Delsarte–Yudin and Cohn–Woo three-point bounds for 17 axes on ℝP⁷ with the Coulomb repulsion 1/r

N = 17 undirected axes in ℝ⁸ act as classical particles. Two at an angle θ have the distance r = sin θ. The energy E sums 1/r over all 136 pairs, and E₀ is its minimum.

Bounds are rounded outwards (lower ones down, upper ones up). The percentages that pairs and triples leave or close come from the printed bounds.

With t = cos²θ, a pair has f(t) = 1/(1 − t)^(1/2). The zonal polynomials of ℝP⁷ are P₁ = (8t − 1)/7, P₂ = (40t² − 20t + 1)/21, P₃ = (896t³ − 840t² + 180t − 5)/231, P₄ = (3840t⁴ − 5376t³ + 2240t² − 280t + 5)/429, … By the addition theorem, each structure factor S_k = 1 + (2/17) Σ_pairs P_k(t) is a sum of squares. For h = Σ c_k P_k,
E = 144.5 c₀ − 8.5 h(1) + Σ_pairs (f − h) + 8.5 Σ_(k≥1) c_k S_k,
so E₀ ≥ 144.5 c₀ − 8.5 h(1) if h ≤ f and c₁, c₂, … ≥ 0.

Where should h touch f? The uniform moments are ⟨t^j⟩ = 1/8, 3/80, … If S₁ to S_m vanished, a particle's 16 partners would have Σ t^j = 17⟨t^j⟩ − 1 = 9/8, −29/80, … up to j = m. Rule m, the Gauss or Radau quadrature for these sums, puts w partners at each root t of a polynomial. As f's derivatives are nonnegative, its Hermite interpolant there is an h ≤ f. Each has c_k ≥ 0, and proves E₀ ≥ 8.5 Σ w f. The last column is the rule's own 1 + Σ w P_(m+1)(t), which no real configuration can make negative. All entries are calculated from the unrounded t and w.
m | polynomial | t (w) | f(t) | lower bound | S_(m+1)
1 | 128t − 9 | 0.070 (16) | 1.037 | 141.0491 | 0.84
At m = 2, the rule has a root outside (0, 1). Rule 1 has S₃ = 1.3, S₄ = 0.80, S₅ = 1.1, S₆ = 0.95, S₇ = 1.0, and nothing negative up to k = 12, so by duality those degrees add nothing.

The tangent at t = 0.07 is, to 6 decimals,
h = 1.036952 + 0.557501(t − 0.07)
= 0.997927 + 0.557501t
= 1.067614 + 0.487813 P₁.
Here f − h = (t − 0.07)² f⁽²⁾(ξ)/2 ≥ 0, h(1) = 1.55543 and E₀ ≥ 141.049.

Rule 1 needs equiangular axes with Σ_z (x·z)(z·y) = (17/8) x·y. Among the 15 triangles on a pair, positive minus negative products of cosines would number (1/8)/√t = 0.4714, so 7.7357 would be positive, which isn't an integer. About one particle, each of its partners would see others at azimuthal cosines 0.21 (×7.736), −0.361 (×7.264), so (from the unrounded values) their structure factors on S⁶ would start 0, 0, 1.09, 0.78, 1.18, 1.31.

For three distinct particles x, y, z let u = x·y, v = x·z, p = y·z − uv and q = (1 − u²)(1 − v²). The zonal polynomials of the azimuths about x become Q₀ = 1, Q₁ = p, Q₂ = (7p² − q)/6, Q₃ = (3p³ − pq)/2, Q₄ = (33p⁴ − 18p²q + q²)/16, Q₅ = (143p⁵ − 110p³q + 15pq²)/48, … Averaged over triples, for i, j of the parity of k, M_k[i, j] = 15⟨u^i v^j Q_k⟩ + ⟨u^(i+j) (1 − u²)^k⟩ is positive semidefinite, by the same addition theorem, and the Gram determinant requires q ≥ p². A semidefinite program adds this up to total degree D, and interval arithmetic verifies its bound (D = 20 lost precision and is left out).
D | moments | nearest shells t (w) with w > 0.06, uncertified | lower bound | seconds
8 | 14 | 0.07 (16) | no gain | 0.3
12 | 33 | 0.07 (16) | no gain | 0.5
16 | 63 | 0.07 (16) | no gain | 1.0

The best of 1000 numerical descents has, numerically, 10 kinds of site, with t from 0.007 to 0.117. Its verified energy gives 141.0491 ≤ E₀ ≤ 141.0937. Random positions average 147.764, so the correlation energy (the amount that the upper bound saves) is 6.670. Pairs alone leave 0.67% of the correlation energy. Triples close 0% of that at D = 8, 0% at D = 12 and 0% at D = 16, leaving 0.67%.